Freezing one spin at a time: a lower bound for a 12-site piece of the triangular lattice in the Hubbard model

The sites, with one orbital each, lie on a triangular grid:

 1   2   3       4   5
   6       7   8       9  10
                11  12

The 13 nearest-neighbour bonds are 1–2–3, 4–5, 7–8, 9–10, 11–12, 1–6, 2–6, 3–7, 4–8, 5–9, 8–11 and 9–12. The Hamiltonian is H = −t Σ hᵢⱼ + U Σ nᵢ↑nᵢ↓, where hᵢⱼ = Σσ (c†ᵢσ cⱼσ + h.c.) hops along a bond. Here t = 1 and U = 8, so energies are in units of t.

We bound E₀, the lowest energy of this finite lattice model with eight electrons, from below using only 12×12 matrices.

Bounds are rounded outwards (lower ones down, upper ones up), unless marked “about”. Gaps and percentages come from the printed numbers.

The one-electron levels are −2.277, −2.134, −1.560, −1, −0.837, −0.056, 0.531, 1 (twice), 1.364, 1.762 and 2.208, so eight free electrons close a shell below a gap of 0.163. Minimizing the one-body part and the interaction separately gives about −13.94. From above, the best determinant found, with Sᶻ = 1, gives −7.097 and a Lanczos vector of spin 1 over 245,025 determinants gives E₀ ≤ −9.243, a correlation energy of 2.146.

Every multiplet has a state with four electrons of each spin. Write H = H↑ + H↓, where H↑ has the up spins' one-body terms and half of the interaction. The down electrons don't move in H↑ (a Falicov–Kimball model), so its minimum is found by freezing them on four sites, raising those by 4, and filling the lowest four levels. H↓ has the same minimum. There are 495 patterns, in 235 symmetry classes, and all were bounded in interval arithmetic in <0.01 s. These are the lowest eight and the highest two. A bond is cut if just one of its ends holds a frozen electron.

frozen on | equivalent patterns | bonds cut | moving electrons there | energy ≥
{1, 3, 7, 10} | 2 | 5 | 0.12 | −5.6577
{2, 3, 7, 10} | 1 | 4 | 0.11 | −5.5784
{1, 6, 7, 10} | 1 | 5 | 0.11 | −5.5290
{1, 2, 6, 10} | 1 | 2 | 0.05 | −5.4261
{1, 4, 5, 10} | 4 | 5 | 0.12 | −5.4062
{3, 4, 7, 10} | 2 | 5 | 0.13 | −5.4007
{3, 5, 7, 10} | 2 | 5 | 0.13 | −5.3976
{4, 5, 10, 11} | 2 | 5 | 0.12 | −5.3648
{4, 7, 9, 11} | 1 | 9 | 0.29 | −4.0846
{2, 4, 9, 11} | 1 | 10 | 0.30 | −4.0749

With {1, 3, 7, 10} frozen, the filled levels are −2.058, −1.465, −1.135 and −1, and the next is 0.770. Before rounding, the filled levels add up to the table's first energy, so E₀ ≥ 2×(−5.6577) = −11.3154. That closes 56% of the distance from −13.94 to the upper bound and leaves 97% of the correlation energy.

Nothing yet makes the frozen and the moving electrons share one density, as the two spins do at Sᶻ = 0 in any multiplet. Adding Σ wᵢ(nᵢ↑ − nᵢ↓) to H↑ and subtracting it from H↓ leaves H unchanged, and keeps the halves mirror images. A moving electron now pays wᵢ and a frozen one −wᵢ. The table gives mean densities per spin and site for the pattern above, each rounded on its own, and tuned values of w, with w₁ = 0.

equivalent sites | frozen | moving | trial state | w
1, 6 | 1/2 | 0.24 | 0.33 | 0
2 | 0 | 0.50 | 0.33 | 0.06
3 | 1 | 0.02 | 0.34 | −0.07
4, 11 | 0 | 0.48 | 0.33 | 0
5, 12 | 0 | 0.48 | 0.32 | −0.05
7 | 1 | 0.02 | 0.32 | −0.02
8 | 0 | 0.52 | 0.34 | 0.06
9 | 0 | 0.52 | 0.34 | 0.18
10 | 1 | 0.02 | 0.36 | −0.25

lowest patterns now | bonds cut | filled levels' sum ≥ | Σw over the pattern | energy ≥
{4, 5, 8, 9} | 4 | −5.0403 | 0.19 | −5.2303
{2, 3, 7, 10} | 4 | −5.5088 | −0.28 | −5.2288
{4, 5, 9, 10} | 2 | −5.3475 | −0.12 | −5.2275
{1, 4, 5, 8} | 5 | −5.2149 | 0.01 | −5.2249
{4, 5, 9, 12} | 3 | −5.1443 | 0.08 | −5.2243
{1, 3, 7, 10} | 5 | −5.5637 | −0.34 | −5.2237

So E₀ ≥ 2×(−5.2303) = −10.4606, and the gap shrinks by 41%, to 57% of the correlation energy. For other U and electron numbers N the same steps give:

U | N | a lowest pattern at w = 0 | bonds cut | E₀ ≥ | with tuned w | E₀ ≤ (determinant)
−4 | 8 | {1, 3, 8, 9} | 10 | −23.380 | −23.113 | −21.110
0.5 | 8 | {1, 3, 7, 10} | 5 | −13.552 | −13.317 | −13.221
2 | 8 | {1, 3, 7, 10} | 5 | −12.702 | −12.145 | −11.327
4 | 8 | {1, 3, 7, 10} | 5 | −12.019 | −11.216 | −9.134
16 | 8 | {1, 3, 7, 10} | 5 | −10.762 | −10.071 | −6.598
8 | 2 | {10} | 1 | −4.538 | −4.449 | −4.411
8 | 4 | {7, 10} | 3 | −8.489 | −8.120 | −6.971
8 | 6 | {4, 5, 10} | 3 | −10.790 | −10.122 | −7.933
8 | 10 | {1, 3, 5, 6, 10} | 7 | −9.047 | −8.411 | −5.417
8 | 12 | {1, 2, 4, 7, 9, 11} | 12 | −5.347 | −5.193 | −2.956
8 | 14 | {1, 2, 5, 6, 8, 9, 12} | 7 | 6.737 | 7.496 | 10.485